A donor in a square quantum well in a strong magnetic field

A unit charge sits at the origin, and the electron is kept to −1 < z < 3 by hard walls, with no image forces. In effective atomic units the nonrelativistic electron has H = ½(p + A)² − 25 − 1/r, with A = 25(−y, x, 0), so B = 50, and the lowest Landau level is at 0. In the 3D continuum, enclose E, the lowest level with L_z = 0.

Bounds, including those on constants and percentages, are rounded outwards (lower ones down, upper ones up), as are the least and greatest depths. Gaps and percentages come from the printed numbers.

Binding is measured from the empty well's lowest level, (1/32)π² ≈ 0.30843.

The Landau level n costs 50n. Let Vₙ(z) be the attraction's element between levels 0 and n. A unit charge at the origin has V₀ = 5·g, with ζ = 5·|z| and g = √π exp(ζ²) erfc ζ. That peaks at √(25π) ≤ 8.87, where (Vₙ/V₀)² = 1/4, 9/64 and 25/256 for n = 1, 2, 3, and falls as 1/|z| − 0.02/|z|³. On n ≥ 1, a computed matrix norm gives 1/r ≤ 1.61n√B, so the attraction and E use at most 1.61/√50 + 0.30843/50 ≤ 0.24 of those levels' cost. Completing the square on them puts E between the lowest levels of the 1D wells V₀ and
  W = V₀ + Y/0.76,  Y = Σ Vₙχₙ over all n ≥ 1.
Freezing z gives χₙ = Vₙ/(50n), and Schur's test allows the smoothed χₙ = (50n + ½p_z²)⁻¹Vₙ, taken on the whole line. The table's Y is summed from unrounded Vₙ.
z | axial attraction | V₀ | V₁ | V₂ | frozen Y | smoothed Y
0 | ∞ | 8.86 | 4.43 | 3.3 | 0.69 | 0.35
0.05 | 20.0 | 6.83 | 2.59 | 1.6 | 0.18 | 0.14
0.1 | 10.0 | 5.46 | 1.59 | 0.83 | 0.060 | 0.064
0.2 | 5.00 | 3.79 | 0.684 | 0.25 | 0.010 | 0.014
0.4 | 2.50 | 2.26 | 0.185 | 0.036 | 7.0e-4 | 0.0011
1 | 1.00 | 0.981 | 0.0179 | 9.2e-4 | 6.4e-6 | 7.4e-6

The nodes of u″ = −q²u, q² = 2(depth + ε), count the levels below ε. Take ε = −3.54 with the frozen W's greatest depth in each step, and ε = −2.3 with V₀'s least. Start from u(−1) = 0, and carry q and u′/u unrounded.
z | greatest | q | final u′/u | least | q | final u′/u
−1 to −0.4 | 2.27 | 1.59i | 2.15 | 0.981 | 1.62i | 2.16
−0.4 to −0.29 | 2.94 | 1.10i | 1.84 | 2.25 | 0.316i | 1.76
−0.29 to −0.19 | 3.94 | 0.894 | 1.49 | 2.92 | 1.11 | 1.39
−0.19 to −0.13 | 4.89 | 1.64 | 1.22 | 3.9 | 1.79 | 1.10
−0.13 to −0.08 | 6.07 | 2.25 | 0.908 | 4.83 | 2.25 | 0.804
−0.08 to −0.04 | 7.48 | 2.81 | 0.570 | 5.93 | 2.69 | 0.496
−0.04 to 0 | 9.78 | 3.53 | 0.0662 | 7.16 | 3.12 | 0.104
0 to 0.03 | 9.78 | 3.53 | −0.309 | 7.53 | 3.23 | −0.211
0.03 to 0.07 | 7.94 | 2.97 | −0.671 | 6.21 | 2.80 | −0.529
0.07 to 0.12 | 6.38 | 2.38 | −0.990 | 5.02 | 2.33 | −0.824
0.12 to 0.19 | 5.09 | 1.76 | −1.30 | 3.9 | 1.79 | −1.11
0.19 to 0.27 | 3.94 | 0.894 | −1.52 | 3.07 | 1.24 | −1.36
0.27 to 0.4 | 3.1 | 0.938i | −1.75 | 2.25 | 0.316i | −1.64
0.4 to 0.6 | 2.27 | 1.59i | −1.91 | 1.58 | 1.20i | −1.99
0.6 to 3 | 1.59 | 1.97i | 1.96 | 0.332 | 1.98i | 2.14 (after a node)
With 0 and 1 nodes, −3.54 ≤ E ≤ −2.3.

With fine steps, and χ₁ to χ_N smoothed and used in the trial f(z)(|0⟩ + Σχₙ|n⟩):
N | lower | upper | gap/binding | seconds
0 | −2.950 | −2.857 | 2.9% | 0.2
1 | −2.933 | −2.891 | 1.3% | 0.2
3 | −2.928 | −2.901 | 0.84% | 0.2
10 | −2.927 | −2.905 | 0.68% | 0.2
40 | −2.926 | −2.905 | 0.65% | 0.2
Relative gaps use the electron's binding energy at the best upper bound, 3.21343. The adiabatic approximation, which keeps V₀ alone, has its level between −2.858 and −2.857. So the fine steps account for a gap of at most 0.032%, and that approximation misses between 1.4% and 2.2% of the binding.

The adiabatic state has ⟨V₀⟩ ≈ 4.03, ⟨z⟩ ≈ 0.065 and √⟨z²⟩ ≈ 0.364 (uncertified), and rms distance from the axis √(2/50) ≈ 0.200.

Varying L_z:
L_z | lower | upper
0 | −2.926 | −2.905
−1 | −1.8908 | −1.8886
−2 | −1.50051 | −1.49975
−3 | −1.27877 | −1.27839
−4 | −1.13077 | −1.13053
−5 | −1.02285 | −1.02268